Bosons with density-assisted hopping on the ABB chain at filling 1

Each site of the infinite ABB chain (the pattern A, B, B repeats) holds any number of bosons, n = b†b. An A site (1/3 of all) has 2 AB bonds, and a B site has 1 AB bond and 1 BB bond.
H = −Σ_AB K_ij − 3 Σ_BB K_ij + Σ u_i, with K_ij = b_i†b_j + (1/8)b_i†(n_i + n_j)b_j + h.c. and u = 4n(n − 1), to which B sites add −2n.
Bound e, the lowest energy per site at mean density ⟨n⟩ = 1.

Bounds and percentage ranges are rounded outwards (lower ends down, upper ends up). Gaps and other percentages come from the printed numbers.

Anderson's bound writes H as a sum of overlapping cluster Hamiltonians h, each at least its lowest level. A chemical potential handles the density: replacing u by v = u + 0.8n shifts e by 0.8. Each h conserves N = Σ n, so small N can be diagonalized (levels at or near the minimum are rounded down, to certified floors). For the tail of large N, h is bounded by a sum of one-site floors, since K_ij ≤ κ_i + κ_j with κ = (7/8)n + ¼n².
An AB bond, from A to B, has h = −K₁₂ + ½v₁ + ¼v₂. On |0, 2⟩, |1, 1⟩, |2, 0⟩ it is [1.4, −(9/8)√2, 0; −(9/8)√2, 0.1, −(9/8)√2; 0, −(9/8)√2, 4.8]. For N = 0…3 the lowest levels are 0, −1.009, −1.2666, −0.417. For whole n the floor is 1.75n² − 2.475n ≥ 2n − 2.725 on A and 0.75n² − 2.175n ≥ 2n − 5.775 on B, so h ≥ 2N − 8.5, which is at least −0.5 from N = 4 on.
A BB bond has h = −3K₁₂ + ¾(v₁ + v₂). On |1, 1⟩, |2, 0⟩ (symmetrized) it is [−1.8, −27/4; −27/4, 4.2]. For N = 0…4 the lowest levels are 0, −3.9, −6.1867, −6.165, −3.973. For whole n the floor is 2.25n² − 6.525n ≥ 5n − 14.325 on each end, so h ≥ 5N − 28.65, which is at least −3.65 from N = 5 on.
So e ≥ −0.8 + 2/3 × (−1.2666) + 1/3 × (−6.1867) ≥ −3.707.

For the star of bonds around an A site, let h be 0.95u + 0.29n at the centre, plus the mean of 0.16u + 0.68n − 1.4K over its 2 AB neighbours. For N = 0…6 the lowest levels are 0, −0.756, −1.077, −1.1491, −0.949, −0.495, 0.214, and none is below 1.173 from there to N = 11. For whole n the floor is 3.45n² − 4.735n ≥ 0.9n − 2.185 on the centre and 0.145n² − 0.7525n ≥ 0.9n − 4.695 on each of 2 tips, so h ≥ 0.9N − 11.575, which is at least −0.775 from N = 12 on.
For the star of bonds around a B site, let h be 0.53u + 0.23n at the centre, plus 0.025u + 0.36n − 0.3K for its AB neighbour, plus 0.39u + 0.44n − 1.5K for its BB neighbour. For N = 0…5 the lowest levels are 0, −2.126, −3.2365, −3.23, −3.062, −2.742, and none is below −2.275 from there to N = 10. For whole n the floor is 1.67n² − 4.525n ≥ 0.45n − 3.305 on the centre, 0.025n² − 0.0025n ≥ 0.45n − 2.0475 on one tip and 1.185n² − 3.2125n ≥ 0.45n − 2.585 on one tip, so h ≥ 0.45N − 7.9375, which is at least −2.9875 from N = 11 on.
The stars add up to H with u replaced by u + 1.01n, so e ≥ −1.01 + 1/3 × (−1.1491) + 2/3 × (−3.2365) ≥ −3.551.

Trial states bound e from above. The best Gutzwiller product of one-site states that was found has probabilities P(0), P(1), … ≈ 0.393, 0.547, 0.058, 0.002, <0.001, … with |⟨b⟩| = 0.73 on A, and 0.150, 0.569, 0.249, 0.031, 0.001, <0.001, … with |⟨b⟩| = 0.99 on B. From its unrounded amplitudes, on-site energy 0.491 and hopping −3.523 give e ≤ −3.032. Products of clusters of 2 and 1 sites, holding all the BB bonds, give −3.236. Matrix-product states of bond dimension 2, 4, 8 and 12 give −3.274, −3.340, −3.345 and −3.346.

In the table, a cluster's bonds first have equal weights within a class, each with its share of its ends. Then each u, n and bond gets its own weight. The chemical potential is optimized for every entry. Sectors up to the listed N are certified one by one, on symmetric states, which hold the lowest level by Perron–Frobenius. An asterisk means that the tail's floor is reached, so a higher N could do better. Gaps from the reweighted bounds to −3.346 are relative to T = 3.53, the size of the hopping energy in the matrix-product state.
clusters | sites | N ≤ | states in the largest sector | e ≥ (equal) | e ≥ (reweighted) | gap | seconds
bonds | 2, 2 | 24 | 25 | −3.706 | −3.667 | 9.1% | 0.2
stars | 3, 3 | 10 | 66 | −3.572 | −3.547 | 5.7% | 0.4
4 consecutive sites | 4, 4 | 13 | 560 | −3.471 | −3.430 | 2.4% | 1
5 consecutive sites | 5, 5 | 16 | 4845 | −3.439 | −3.408 | 1.8% | 5
6 consecutive sites | 6, 6 | 23 | 98280 | −3.436 | −3.398* | 1.5% | 150

For the 6 consecutive sites, leaving the weights of n, of u or of the bonds unoptimized gives −3.399, −3.430 or −3.426. With all weights free, also making equivalent sites agree on every P(n) up to n = 4 is inconclusive, as that search ended with a weaker bound. Thus −3.398 ≤ e ≤ −3.346, and the Gutzwiller bound is too high by 8.8% to 11% of T.

With the hopping scaled by s, using reweighted 4 consecutive sites:
s | e ≥ | Gutzwiller e ≤ | its largest |⟨b⟩|
1/4 | −1.481 (limited by the tail) | −1.333 | 0
1/2 | −1.913 (limited by the tail) | −1.547 | 0.76
3/4 | −2.590 | −2.203 | 0.92
5/4 | −4.357 | −3.949 | 1.03
As e is concave in s, the true hopping energy at s = 1 is at least (−4.357 + 3.346)/0.25 = −4.044 and at most (−3.346 + 2.59)/0.25 = −3.024.